Temple and Schur bounds for Cu₂Cr₂ as a centred triangle

Sites 1, 4 are Cu²⁺ (s = 1/2); sites 2, 3 are Cr³⁺ (s = 3/2). H = Σ J Sᵢ·Sⱼ over 6 bonds (model values, cm⁻¹):
J = 12 on 1–3
J = 10 on 1–2
J = −10 on 1–4, 2–4, 3–4
J = 8 on 2–3
Bound E(S), the lowest energy of total spin S, and find the ground state's spin.

Bounds are rounded outwards (lower ones down, upper ones up), and the terms of Schur's sum are rounded up. Errors and differences come from the printed numbers.

With S(…) summing spins, H is H₀ = 12 S₁·S₃ + 8 S(1,3)·S₂ − 10 S(1,2,3)·S₄ plus V = 2 S₁·S₂. If S(1,3) and S(1,2,3) have spins a and b, H₀ has Kambe's levels ε = 2 a(a+1) + 9 b(b+1) − 5 S(S+1) − 38.25. Also 2 S₁·S₂ ≥ −2×(1/2)×(3/2 + 1) = −2.5.

By Weyl, a sector's nth level is at least its nth ε − 2.5; ρ is this bound for n = 2. Its first Kambe state has ⟨H⟩ = η ≥ E, where each bond of V adds J × projection factors × the dot product of the groups it joins. V's squared elements w to other states follow from 6j symbols, and only nonzero ones are listed. Temple gives E ≥ η − Σw/(ρ − η) if η < ρ. The Schur complement gives E ≥ L if L < ρ and Σ w/(ε − 2.5 − L) ≤ η − L.

S = 1, 4 multiplets: (a, b) = (1, 1/2) at ε = −37.5, (2, 1/2) at −29.5, (1, 3/2) at −10.5, (2, 3/2) at −2.5.
  η = −37.5 + 2×(−1/4)×(−5/2) = −36.25, and ρ = −32.
  To (2, 1/2) at −29.5: w = 2²×15/64 = 0.9375
  Temple: E ≥ −36.25 − 0.9375/4.25 ≥ −36.471.
  Schur: L = −36.461 works, as 0.9375/4.461 ≤ 0.2102 ≤ 0.211.

S = 2, 4 multiplets: (a, b) = (1, 3/2) at ε = −30.5, (2, 3/2) at −22.5, (1, 5/2) at 14.5, (2, 5/2) at 22.5.
  η = −30.5 + 2×(−1/4)×(−1) = −30, and ρ = −25.
  To (2, 3/2) at −22.5: w = 2²×3/4 = 3
  Temple: E ≥ −30 − 3/5 ≥ −30.600.
  Schur: L = −30.542 works, as 3/5.542 ≤ 0.5414 ≤ 0.542.

S = 0, 2 multiplets: (a, b) = (1, 1/2) at ε = −27.5, (2, 1/2) at −19.5.
  η = −27.5 + 2×(−1/4)×(−5/2) = −26.25, and ρ = −22.
  To (2, 1/2) at −19.5: w = 2²×15/64 = 0.9375
  Temple: E ≥ −26.25 − 0.9375/4.25 ≥ −26.471.
  Schur: L = −26.461 works, as 0.9375/4.461 ≤ 0.2102 ≤ 0.211.

Diagonalization certifies −36.449490 ≤ E(1) ≤ −36.449489. Errors from that upper end, relative to η − E ≈ −36.25 + 36.449489 = 0.199489, with Schur and Ritz keeping the lowest Kambe states exactly:
  Weyl: ≥ −40 (1780%)
  Temple: ≥ −36.471 (11%)
  1 state: ≥ −36.461 (5.8%), ≤ −36.25 (100%)
  2 states: ≥ −36.449490 (<0.01%), ≤ −36.449489 (<0.01%)
Second-order perturbation theory, −36.25 − 0.9375/8 ≈ −36.367, is too high by 41% of η − E.

For other spins Weyl gives E(3) ≥ −18 from (1, 5/2), E(4) ≥ 13 from (2, 7/2). So S = 1 is lowest, by between −30.542 + 36.449489 = 5.907489 and −30 + 36.44949 = 6.44949 cm⁻¹.